Bounds on the magnetization curve of the spin-1 Heisenberg antiferromagnet on a six-coordinated trigonal net, J = (1/2, 1, 1)

Spins 1 sit on an infinite six-coordinated trigonal net. Its 3D cell has three sites (A1 to A3), and A1(1,0,−1) is A1 shifted by (1,0,−1) cells. Each cell's nine bonds form three symmetry classes:
class 1, J₁ = 1/2: A1–A1(1,0,−1), A2–A2(0,1,−1), A3–A3(1,−1,0) (making chains)
class 2, J₂ = 1: A1–A2, A1–A3(−1,−1,−1), A2–A3 (making chains)
class 3, J₃ = 1: A1–A1(1,0,0), A2–A2(0,0,1), A3–A3(0,1,0) (making chains)
H = Σ J Sᵢ·Sⱼ − h Σ Sᶻᵢ counts each bond once, with ħ = 1. Bound the ground-state energy per site e at every h ≥ 0, and the field h* at which all spins become polarized.

Decimal bounds and ranges are rounded outwards (lower ends down, upper ends up). Gaps and the trial energy's size come from the rounded bounds.

Let c₁, c₂, c₃ be the mean of ⟨S·S⟩ over each class, and m that of ⟨Sᶻ⟩. Then e = (1/2)c₁ + c₂ + c₃ − hm. A piece with total spin T has Tᶻ ≤ T, so any rising line under its levels, plotted against T, is an operator inequality in Tᶻ. Averaged over the piece's symmetry copies, it holds for these means in any state. S₁, S₂, … are a piece's spins as listed, and a sum of spins shares its letter with its quantum number.

The bond A1–A1(1,0,−1) has levels −2, −1, 1 at T = 0, 1, 2, so c₁ ≥ max[−2, 2m − 2, 4m − 3].
The bond A1–A2 likewise gives c₂ ≥ max[−2, 2m − 2, 4m − 3].
The bond A1–A1(1,0,0) likewise gives c₃ ≥ max[−2, 2m − 2, 4m − 3].
(a) On the four-arm star {A1, A2, A1(1,0,0), A1(−1,0,0), A3(−1,−1,−1)}, K = S₂+S₃+S₄+S₅ and T = S₁+K give S₁·K = (1/2)T(T+1) − (1/2)K(K+1) − 1. Its lowest level for each T is −2, −3, −4, −5, −1, 4 at T = 0, 1, 2, 3, 4, 5, and Tᶻ averages to 5m. So
  2c₂ + 2c₃ ≥ max[−5, 20m − 17, 25m − 21].
(b) On the square {A1, A1(0,0,1), A1(1,0,0), A1(−1,0,1)} (opposite corners first), K = S₁+S₂, L = S₃+S₄ and T = K+L give K·L = (1/2)T(T+1) − (1/2)L(L+1) − (1/2)K(K+1). Its lowest level for each T is −6, −5, −3, 0, 4 at T = 0, 1, 2, 3, 4, and Tᶻ averages to 4m. So
  2c₁ + 2c₃ ≥ max[−6, 4m − 6, 8m − 7, 12m − 9, 16m − 12].
(c) On the six-arm star {A1, A2, A1(1,0,0), A1(−1,0,0), A1(1,0,−1), A1(−1,0,1), A3(−1,−1,−1)}, K = S₂+…+S₇ and T = S₁+K give S₁·K = (1/2)T(T+1) − (1/2)K(K+1) − 1. Its lowest level for each T is −2, −3, −4, −5, −6, −7, −1, 6 at T = 0, 1, 2, 3, 4, 5, 6, 7, and Tᶻ averages to 7m. So
  2c₁ + 2c₂ + 2c₃ ≥ max[−7, 42m − 37, 49m − 43].

Minimizing e under these, with c₁ ≤ 1, c₂ ≤ 1, c₃ ≤ 1 and |m| ≤ 1, gives a broken line:
h | optimal c₁, c₂, c₃ | optimal m | e ≥
0 to 3 | −1, −4/3, −7/6 | 1/3 | −3 − (1/3)h
3 to 5 | −3/4, −5/4, −5/4 | 3/8 | −23/8 − (3/8)h
5 to 9 | −1/2, −1, −1 | 1/2 | −9/4 − (1/2)h
9 to 10 | 0, 0, 0 | 3/4 | −(3/4)h
above 10 | 1, 1, 1 | 1 | 5/2 − h
As e is concave in h, and its slope is at least −1, only the corners need proof, each by a positive combination of the inequalities:
  h = 0: e = (1/2)(c₂ + c₃) + (1/2)(c₁ + c₂ + c₃) ≥ −5/4 − 7/4 = −3
  h = 3: e = (1/2)(c₂ − 2m) + (1/2)(c₂ + c₃) + (1/2)(c₁ + c₃ − 4m) ≥ −1 − 5/4 − 7/4 = −4
  h = 5: e = (c₂ − 2m) + (1/2)(c₃ − 2m) + (1/2)(c₁ + c₃ − 4m) ≥ −2 − 1 − 7/4 = −19/4
  h = 9: e = (c₂ − 4m) + (1/2)(c₃ − 4m) + (1/2)(c₁ + c₃ − 6m) ≥ −3 − 3/2 − 9/4 = −27/4
  h = 10: e = (1/2)(c₁ − 4m) + (c₂ − 4m) + (c₃ − 4m) ≥ −3/2 − 3 − 3 = −15/2

Trial states give upper bounds. In the cone state the spins have azimuth 0° at A1, 180° at A2, 0° at A3, advancing by 120°, 180° and 240° per cell along the axes, and one polar angle θ. So e ≤ −(19/12) sin²θ + (5/2) cos²θ − h cos θ, which is least at cos θ = (6/49)h, up to 1.
State 1 has all spins up: c₁ = 1, c₂ = 1, c₃ = 1 and m = 1, so e ≤ 5/2 − h.

The pieces are added one at a time below. Gaps are relative to 1.583, the size of the trial energy at h = 0. The last column is what the inequalities allow once e is at most the trial energy, before that is rounded.
h | e ≥ from bonds | with (a) | with (b) | with (c) | e ≤ | gap | m over its saturated value
0 | −5.000 | −3.500 | −3.500 | −3.000 | −1.583 (cone) | 90% | ≤ 0.58
2 | −5.000 | −3.875 | −3.750 | −3.667 | −1.828 (cone) | 116% | ≤ 0.71
4 | −5.000 | −4.625 | −4.375 | −4.375 | −2.562 (cone) | 115% | ≤ 0.83
6 | −5.500 | −5.500 | −5.250 | −5.250 | −3.787 (cone) | 92% | 0.13 to 0.93
8 | −6.500 | −6.500 | −6.250 | −6.250 | −5.501 (cone) | 47% | 0.31 to 1.00

Above h = 10 the lower bound equals the polarized state's energy, so h* ≤ 10. The cone is lower than that state up to h = 49/6. Small tilts εu, with u = 6, −1, −2 on A1, A2, A3 and reversed with each step along the first or second axis, do better. As Σ(uᵢ − uⱼ)² is 148, 114 and 160 by class, they change a cell's energy by ε²/2 times hΣSᵢuᵢ² − ΣJSᵢSⱼ(uᵢ − uⱼ)² = 41h − 348, which is negative for h < 348/41. So 8.487 ≤ h* ≤ 10.000.